Certifying the spin gap of p-divinylbenzene in the Pariser–Parr–Pople model

The molecule is C₁₀H₁₀, with the SMILES C=Cc1ccc(C=C)cc1. Its 10 carbons, numbered in that order, have one π orbital each, and the 10 bonds are 1–2–…–8, 9–10, 3–10 and 6–9. The Hamiltonian is H = −Σ tᵢⱼhᵢⱼ + U Σ nᵢ↑nᵢ↓ + Σ Vᵢⱼ(nᵢ − 1)(nⱼ − 1), where hᵢⱼ = Σσ (c†ᵢσ cⱼσ + h.c.) hops along a bond. The hopping tᵢⱼ is 2.6 eV on 1–2 and 7–8, 2.2 eV on 2–3 and 6–7, and 2.4 eV on the other bonds, with U = 11.13 eV. The geometry is idealized as flat, with bonds of 1.4 Å, regular rings, radial bonds from the rings and 120° angles in the chains; 1–2–3–4 and 9–6–7–8 are trans. The last sum has each pair of atoms once. At r Å apart, Vᵢⱼ is the Mataga–Nishimoto form U/(1 + Ur/14.4) rounded to 0.01 eV, which at the shortest distances gives 5.35 eV at 1.40 Å, 3.87 eV at 2.425 Å and 3.52 eV at 2.80 Å.

For 10 π electrons in this finite lattice model, E(S) is the lowest energy with total spin S. Which spin lies lowest, and by how much?

Bounds are rounded outwards (lower ones down, upper ones up). Gaps and percentages come from the rounded numbers.

The Hückel levels are ±5.255, ±3.960, ±2.564, ±2.400 and ±1.459 eV, so 10 free electrons close a shell below a gap of 2.918 eV. Atom by atom, the frontier orbitals are (0.45, 0.25, −0.36, −0.23, 0.23, 0.36, −0.25, −0.45, 0.23, −0.23) at −1.459 eV and (0.45, −0.25, −0.36, 0.23, 0.23, −0.36, −0.25, 0.45, 0.23, 0.23) at 1.459 eV. Atoms 1, 3, 5, 7 and 9 form one sublattice, against five in the other, so Ovchinnikov's rule suggests S = 0. The table has the first four of the six possible spins.

S | multiplets | free electrons | E(S) ≤ (Lanczos vector)
0 | 19,404 | −31.28 | −19.156
1 | 29,700 | −28.36 | −17.037
2 | 12,375 | −23.56 | −14.071
3 | 1,925 | −18.43 | −10.937

The trial states suggest Δ = E(1) − E(0) ≈ 2.119 eV, but a positive lower bound on Δ needs a lower bound on E(1) above −19.156 eV. We minimize ⟨H⟩ over moments for which ⟨A†B⟩ is a positive semidefinite matrix, and verify the dual solution in interval arithmetic. The sector enters as ⟨A†Z⟩ = 0 for Z = Σnᵢ − 10 and the total Sᶻ − S and S⁺, which annihilate a multiplet's top state. Moments are averaged over particle–hole conjugation and the symmetry (1↔8, 2↔7, 3↔6, 4↔9, 5↔10). Rung 0 draws A and B from 1, cᵢσ, nᵢ, nᵢ↑nᵢ↓, cᵢ↑cᵢ↓ and the spins Sᵢ, and each later rung adds a family, all together with adjoints, spin-rotated images and i ↔ j.

rung | added | moments | seconds | E(0) ≥ | E(1) ≥ | Δ ≥ | Δ ≤
0 | – | 120 and 205 | 0.2 | −31.278 | −28.359 | −9.203 | 14.241
1 | nᵢ↓cᵢ↑ on the 10 atoms | 155 and 275 | 0.3 | −21.875 | −20.268 | −1.112 | 4.838
2 | c†c and cc on all 45 pairs (the D, Q and G conditions) | 855 and 2165 | 25 | −19.529 | −17.471 | 1.685 | 2.492
3 | Sᶻᵢcⱼ↑ + S⁻ᵢcⱼ↓ on the 10 bonds | 945 and 2334 | 27 | −19.502 | −17.438 | 1.718 | 2.465
4 | nᵢcⱼ↑ on the 10 bonds | 1101 and 2647 | 26 | −19.466 | −17.393 | 1.763 | 2.429
5 | c†ⱼ↓cᵢ↑cᵢ↓ on the 10 bonds | 1323 and 3092 | 35 | −19.407 | −17.367 | 1.789 | 2.370
6 | Sᶻᵢcₖ↑ + S⁻ᵢcₖ↓ on the 12 pairs i, k two bonds apart | 1667 and 3834 | 45 | −19.362 | −17.337 | 1.819 | 2.325

Rung 2 is the first to prove Δ > 0, and the last bracket is 24% as wide as the expected gap. For the other spins, rung 1 without the condition on S⁺ gives E(S) ≥ −17.168 eV for all S ≥ 2. So the ground state is a singlet, as the sublattice count suggested, and these bounds put every other spin at least 1.819 eV higher. The differences of each rung's two lower bounds, 1.607, 2.058, 2.064, 2.073, 2.040 and 2.025 eV from rung 1 on, are only estimates. At rung 2, a rotation-invariant mixture with only ⟨S²⟩ ≥ 2 has 855 moments and gives E(1) ≥ −18.915 eV, a loss of 1.444 eV. Keeping Sᶻ = 1 but dropping the condition on S⁺ gives −17.475 eV, a loss of 0.004 eV.

Some uncertified moments at rung 6, beside the symmetry-averaged trial states', are:

moment | S = 0, optimum | S = 0, trial | S = 1, optimum | S = 1, trial
⟨Sᶻ₁⟩ | 0.000 | 0.000 | 0.214 | 0.219
⟨Sᶻ₂⟩ | 0.000 | 0.000 | 0.035 | 0.015
⟨Sᶻ₃⟩ | 0.000 | 0.000 | 0.126 | 0.145
⟨Sᶻ₄⟩ | 0.000 | 0.000 | 0.063 | 0.062
⟨Sᶻ₅⟩ | 0.000 | 0.000 | 0.061 | 0.059
⟨h₁₂⟩ | 1.648 | 1.668 | 1.231 | 1.270
⟨h₂₃⟩ | 0.631 | 0.598 | 0.934 | 0.940
⟨h₃₄⟩ | 1.143 | 1.157 | 0.866 | 0.831
⟨h₃,₁₀⟩ | 1.144 | 1.159 | 0.872 | 0.838
⟨h₄₅⟩ | 1.230 | 1.242 | 1.286 | 1.324
electrons per orbital at −2.400 | 1.871 | 1.883 | 1.787 | 1.798
electrons per orbital at −1.459 | 1.811 | 1.832 | 1.234 | 1.225
electrons per orbital at 1.459 | 0.189 | 0.168 | 0.766 | 0.775
electrons per orbital at 2.400 | 0.129 | 0.117 | 0.213 | 0.202